NH⁷⁺ at a bond length of 0.4, lowest π state: finding a lower bound with a short, complete proof

An electron moves around two fixed nuclei on the z axis: A, of charge 7, at z = −0.2, and B, of charge 1, at z = 0.2. Its distances are a from A and b from B. E is the lowest level with angular momentum 1 about the z axis. In atomic units, without the constant Coulomb energy between A and B,
  H = −∇²/2 + V, with V = −7/a − 1/b.
A large variational calculation gives a computed E, which guides the searches but is not used in the proofs. The task is to prove a lower bound without a basis set, and to find an upper bound.

Use the prolate spheroidal coordinates λ = 5(a + b)/2 and μ = 5(a − b)/2, and let p = λ² − μ², so that λ ≥ 1, −1 ≤ μ ≤ 1 and V = 30μ/p − 40λ/p. The lowest state is unique and has no nodes beyond those that its symmetry forces, so it is χ times a function of λ and μ, where χ = x + iy. As ∇²χ = 0, ∇²(χf) = χΔf, where Δf = ∇²f + 2∇χ·∇f/χ. Then
  |∇λ|² = 25(λ² − 1)/p, |∇μ|² = 25(1 − μ²)/p, ∇λ·∇μ = 0, Δλ = 100λ/p, Δμ = −100μ/p.

The local energy of φ = χ exp(−S) is
  W = Hφ/φ = V + ΔS/2 − |∇S|²/2.
For any state ψ of this form, integration by parts gives ⟨ψ|H − W|ψ⟩ = ∫|∇ψ − ψ∇φ/φ|²/2 ≥ 0, so E ≥ inf W (Barta's inequality). Here S must be finite inside the region. It may have cusps, but no kink across a surface, which would add a delta function to W. To be checked by hand, the proof must be short, so allow at most 20 terms in the numerator of W minus a constant, as one fraction in λ and μ. Limits are for ε → 0⁺. Proved bounds are rounded outwards, the window comes from the printed bounds, and its percentage is rounded up.

A beam search adds simple terms to S one at a time, within that limit, with constants sized from the variational calculation. At each step it keeps up to three forms of S, judged by their gap to the computed E and the length of the numerator, and in all it tries about 90. The steps below retrace the winning form, and show in hindsight that all but the last fall short of the final bound. Each new term is compared with others that are picked afterwards, from those that do clearly worse, or from the best few of those that are too long for the search.

Start with S = αλ + βμ, for which
  W = −25α²(λ² − 1)/(2p) − 25β²(1 − μ²)/(2p) + 10(5α − 4)λ/p + 10(3 − 5β)μ/p.
A search over simple configurations finds a few that bound inf W from above.
  At λ = 3, μ = 1 (on the axis, 0.40 from B), W is W₁ = −25α²/2 + 75α/4 − 25β/4 − 45/4.
  At λ = 3, μ = −1 (on the axis, 0.40 from A), W is W₂ = −25α²/2 + 75α/4 + 25β/4 − 75/4.
So inf W ≤ W₁/2 + W₂/2 = −25α²/2 + 75α/4 − 15 = −255/32 − 25(4α − 3)²/32. Whatever the coefficients, that is at most −7.96.

Some candidates for a term γf, with all the coefficients optimized (computed):
  f | terms in the numerator | best γ | inf W
  μ²/(0.5 + μ²) | 21 | −0.046 | −7.86
  μ⁴/λ² | 15 | −0.087 | −7.84
  μ² | 7 | −0.026 | −7.69
  1/(3 + μ) | 17 | −0.72 | −7.73
  μ/(5 + λ) | 17 | no gain (meaning under about 1% of what is left to gain)
  ln(10 + λ² − μ²) | 22 | 0.21 | −7.90
Another candidate within the limit, 1/(4 − μ), does better at this step. But the winning form has f = μ², for which Δf = 50(1 − 5μ²)/p, so that S = αλ + βμ + γμ² and
  W = 25γ(1 − μ²)/p − 25α²(λ² − 1)/(2p) + 10(5α − 4)λ/p + 10(3 − 5β)μ/p − 100γμ²/p − 25(1 − μ²)(β + 2γμ)²/(2p).
A search over simple configurations finds a few that bound inf W from above.
  At λ = 3, μ = −0.5 (0.50 from A), W is W₁ = −80α²/7 − 15β²/14 + 15βγ/7 − 15γ²/14 + 120α/7 + 20β/7 − 5γ/7 − 108/7.
  At λ = 3, μ = 0.5 (0.50 from B), W is W₂ = −80α²/7 − 15β²/14 − 15βγ/7 − 15γ²/14 + 120α/7 − 20β/7 − 5γ/7 − 12.
So inf W ≤ 11W₁/15 + 4W₂/15 = −80α²/7 − 15β²/14 + βγ − 15γ²/14 + 120α/7 + 4β/3 − 5γ/7 − 508/35, which is concave. Whatever the coefficients, that is at most −7.668.

Some candidates for a term δf, with all the coefficients optimized (computed):
  f | terms in the numerator | best δ | inf W
  μ⁴ | 10 | −0.0022 | −7.683
  λ² | 9 | no gain
  μ/(2 + λ) | 27 | −0.040 | −7.684
  μ⁶ | 13 | −0.0017 | −7.681
  1/(4 − μ) | 19 | −0.89 | −7.671
  μ⁴/λ² | 18 | no gain
  ln(λ) | 9 | −0.024 | −7.654
Another candidate within the limit, ln(30 + λ²), does better at this step. But the winning form has f = ln(λ), for which Δf = 25(1/λ² + 3)/p, so that S = αλ + βμ + γμ² + δ ln(λ) and
  W = −25δ(λ² − 1)/(2λ²p) + 25γ(1 − μ²)/p + 50δ/p + 10(5α − 4)λ/p + 10(3 − 5β)μ/p − 100γμ²/p − 25(δ/λ + α)²(λ² − 1)/(2p) − 25(1 − μ²)(β + 2γμ)²/(2p).

Some candidates for a term ηf, with all the coefficients optimized (computed):
  f | terms in the numerator | best η | inf W
  μ²/λ | 17 | no gain
  1/(4 − μ) | 29 | −0.88 | −7.6385
  μ³ | 11 | −0.0030 | −7.6393
  μ⁶ | 15 | −0.0017 | −7.6499
  λ² | 11 | no gain
The winning form has f = μ³, for which Δf = 150(μ − 3μ³)/p, so that S = αλ + βμ + γμ² + δ ln(λ) + ημ³.
The optimum has α ≈ 0.777, β ≈ 0.609, γ ≈ −0.0240, δ ≈ −0.0248 and η ≈ −0.00304. To leave room to round the coefficients, aim for E ≥ −7.64. No short proof of that is found, so settle for E ≥ −7.644.

Round the coefficients to fractions one at a time, optimizing the rest again. Repeat with larger denominators, and keep the shortest proof found. With S = 0.778λ + 0.609μ − 0.024μ² − 0.025 ln(λ) − 0.003μ³,
  p(V + 7.644) = 7.644λ² − 40λ + 30μ − 7.644μ²
  pΔS/2 = −0.3125/λ² − 0.9375 + 38.9λ − 0.6 − 30.675μ + 3μ² + 0.675μ³
  p|∇S|²/2 = 12.5(0.778 − 0.025/λ)²(λ² − 1) + 12.5(1 − μ²)(0.609 − 0.048μ − 0.009μ²)²
The variables separate, as p(W + 7.644) = F + G with
  F = −0.3046875/λ² − 0.48625/λ + 6.6207375 − 0.61375λ + 0.07795λ²
  G = −0.6 − 0.675μ − 4.644μ² + 0.675μ³ − 12.5(1 − μ²)(0.609 − 0.048μ − 0.009μ²)²
Numerically, F is lowest near λ = 3.62, at 5.263, and G near μ = −1.00, at −5.244. As p > 0, it is enough to prove F ≥ 5.25 and G ≥ −5.25.
Clearing the denominators of F,
  N = 80000λ²(F − 5.25) = −24375 − 38900λ + 109659λ² − 49100λ³ + 6236λ⁴
Put λ = 1 + w, with w ≥ 0. Then
  N = 3520 + 58062w − 225w² − 24156w³ + 6236w⁴
Rounding each coefficient down gives N ≥ 5Q, where
  Q = 704 + 11600w − 45w² − 4840w³ + 1246w⁴
    Its terms come closest to cancelling near w = 2.7, so try simple squares, including some that are small there, and choose among them by linear programming:
    = 1286w(3 − w)² + 613w²(5 − 2w)²/2 + 704 + 26w + 17w²/2 + 4w³ + 20w⁴
Clearing the denominators of G,
  M = 80000(5.25 + G) = 1119 + 4464μ + 8019μ² − 5328μ³ − 8739μ⁴ + 864μ⁵ + 81μ⁶
Put μ = 2v − 1, with 0 ≤ v ≤ 1. Then
  M = 480 + 22464v − 143424v² + 293184v³ − 189504v⁴ + 12096v⁵ + 5184v⁶ = 30(1 − v)(2 − 5v)²(4 + 195v) + 477v(2 − 7v + 5v²)² + 4932v²(1 − v²)² + 36v + 21v³ + 171v⁵ + 252v⁶
In the final forms, every term is a product of squares and of factors that are nonnegative in the allowed ranges, so W ≥ −7.644 everywhere, and E ≥ −7.644.

For an upper bound, try ψ = χP exp(−S), with S = αλ and P a polynomial. With the parameters optimized (computed), a constant polynomial gives −7.1504.
For one more term in it, 10 candidates are tried. The best, and a few of those that do clearly worse, would give:
  λμ²: −7.1523
  λ: −7.1514
  μ: −7.5972
  μ²: −7.1528
Keep μ.
The other nine are tried for the next term, and are listed in the same way:
  λμ²: −7.6201
  λ³: −7.5973
  λ²μ²: −7.6078
  μ²: −7.6264
  λμ: −7.5972
Keep μ².

Take S = 10λ/13 and P = 14 − 9μ + 3μ². By the variational principle E ≤ ⟨WP² + |∇P|²/2⟩/⟨P²⟩, where ⟨X⟩ is the mean of X with weight |χ|² exp(−2S). Here
  W = V + ΔS/2 − |∇S|²/2 = 10(125 − 26λ + 507μ − 125λ²)/(169p)
  P² = 196 − 252μ + 165μ² − 54μ³ + 9μ⁴
  |∇P|²/2 = 225(9 − 12μ − 5μ² + 12μ³ − 4μ⁴)/(2p)
The volume element times |χ|² is proportional to (1 − μ²)(λ² − 1)(λ² − μ²), with μ from −1 to 1 and λ from 1 to ∞. Every integrand is then a polynomial times exp(−kλ), and the integrals Aₙ of λⁿ exp(−kλ) obey Aₙ = A₀ + nAₙ₋₁/k.
With the exact means, ⟨P²⟩ ≈ 228.722 and ⟨WP² + |∇P|²/2⟩ ≈ −1744.27, which proves E ≤ −7.6261.

Together, −7.644 ≤ E ≤ −7.6261, a window of 0.0179. The continuum for this symmetry starts at 0, so the state is bound, and the window is at most 0.24% of its binding energy.